Ground state of 6 logarithmic charges on the interval (−1, 2) beside 3 fixed charges

6 classical unit charges move on the interval (−1, 2), with the pair energy −ln|x − x′|. Each also has the energy U(x) = −5 ln|x + 1| − 5 ln|x| − 5 ln|x − 2|, from a charge 5 fixed at −1, a charge 5 fixed at 0 and a charge 5 fixed at 2. Find the lowest energy E₀, and how many charges lie on each side of 0.

Bounds, including the cost of any other n, are rounded outwards (lower ones down, upper ones up). Gaps come from the printed bounds.

With the order fixed, and the number n of charges left of 0, every term is convex, so the energy lies above its tangent plane and a stationary point is that sector's minimum. Following Stieltjes, let y = Π(x − x_i). The force on x_i from the other mobile charges is y″/(2y′), and must equal U′ = −5/(x + 1) − 5/x − 5/(x − 2). So (x³ − x² − 2x)y″ + (30x² − 20x − 20)y′ vanishes at all 6 zeros of y, and is a multiple of y. The leading power fixes the factor as 210x + λ, with λ still free.

Moving 210xy to the left leaves a tridiagonal eigenvalue problem for λ:
1 ↦ −210x
x ↦ −180x² − 20x − 20
x² ↦ −148x³ − 42x² − 44x
x³ ↦ −114x⁴ − 66x³ − 72x²
x⁴ ↦ −78x⁵ − 92x⁴ − 104x³
x⁵ ↦ −40x⁶ − 120x⁵ − 140x⁴
x⁶ ↦ −150x⁶ − 180x⁵
The leading minors of λ minus this matrix, by the three-term recursion, are
λ
λ² + 20λ − 4200
λ³ + 62λ² − 11280λ − 176400
λ⁴ + 128λ³ − 17844λ² − 1134000λ + 33112800
λ⁵ + 220λ⁴ − 17924λ³ − 3510720λ² + 62520480λ + 5137776000
λ⁶ + 340λ⁵ − 2444λ⁴ − 7059360λ³ − 163909440λ² + 25023513600λ + 254941344000
λ⁷ + 490λ⁶ + 41356λ⁵ − 9009960λ⁴ − 1093760640λ³ + 25714281600λ² + 3558320928000λ + 1249214400000

The last has 7 real roots. Each gives a y with a different n, as isolating its zeros in interval arithmetic shows, so every sector is covered. Σx and E use the unrounded zeros.
λ | Σx | zeros | n | E, at least
−276.611 | −3.165 | −0.821, −0.711, −0.594, −0.471, −0.347, −0.222 | 6 | 41.3820
−201.792 | −1.295 | −0.799, −0.676, −0.544, −0.407, −0.265, 1.396 | 5 | 23.4569
−131.158 | 0.471 | −0.773, −0.632, −0.481, −0.32, 1.168, 1.509 | 4 | 9.9552
−64.248 | 2.144 | −0.738, −0.574, −0.393, 0.974, 1.298, 1.576 | 3 | 0.5537
−0.352 | 3.741 | −0.691, −0.487, 0.806, 1.112, 1.38, 1.622 | 2 | −4.9334
61.532 | 5.288 | −0.614, 0.66, 0.944, 1.203, 1.44, 1.657 | 1 | −6.571910
122.629 | 6.816 | 0.537, 0.796, 1.04, 1.271, 1.486, 1.684 | 0 | −4.2620
Each sector attains its E, so −6.571910 ≤ E₀ ≤ −6.571909, with n = 1. Any other n costs at least 1.6 more. For n = 1, y ≈ x⁶ − 5.288x⁵ + 10.00x⁴ − 6.973x³ − 1.018x² + 3.375x − 1.097.

Cluster bounds, for comparison. Averaging over all subsets of m charges, E is 30/(m(m − 1)) times the mean energy of a subset in the weaker field tU, with t = (m − 1)/5. The same equation gives a subset's minimum. The last column is the gap per pair, relative to the unit coupling.
m | t | best positions | minimum | factor | lower bound | gap
2 | 1/5 | −0.606, 1.39 | −0.92298 | 15 | −13.845 | 48%
3 | 2/5 | −0.611, 0.971, 1.537 | −2.23684 | 5 | −11.185 | 31%
4 | 3/5 | −0.613, 0.804, 1.233, 1.599 | −3.66718 | 5/2 | −9.168 | 17%
5 | 4/5 | −0.614, 0.715, 1.057, 1.362, 1.634 | −5.12626 | 3/2 | −7.690 | 7.5%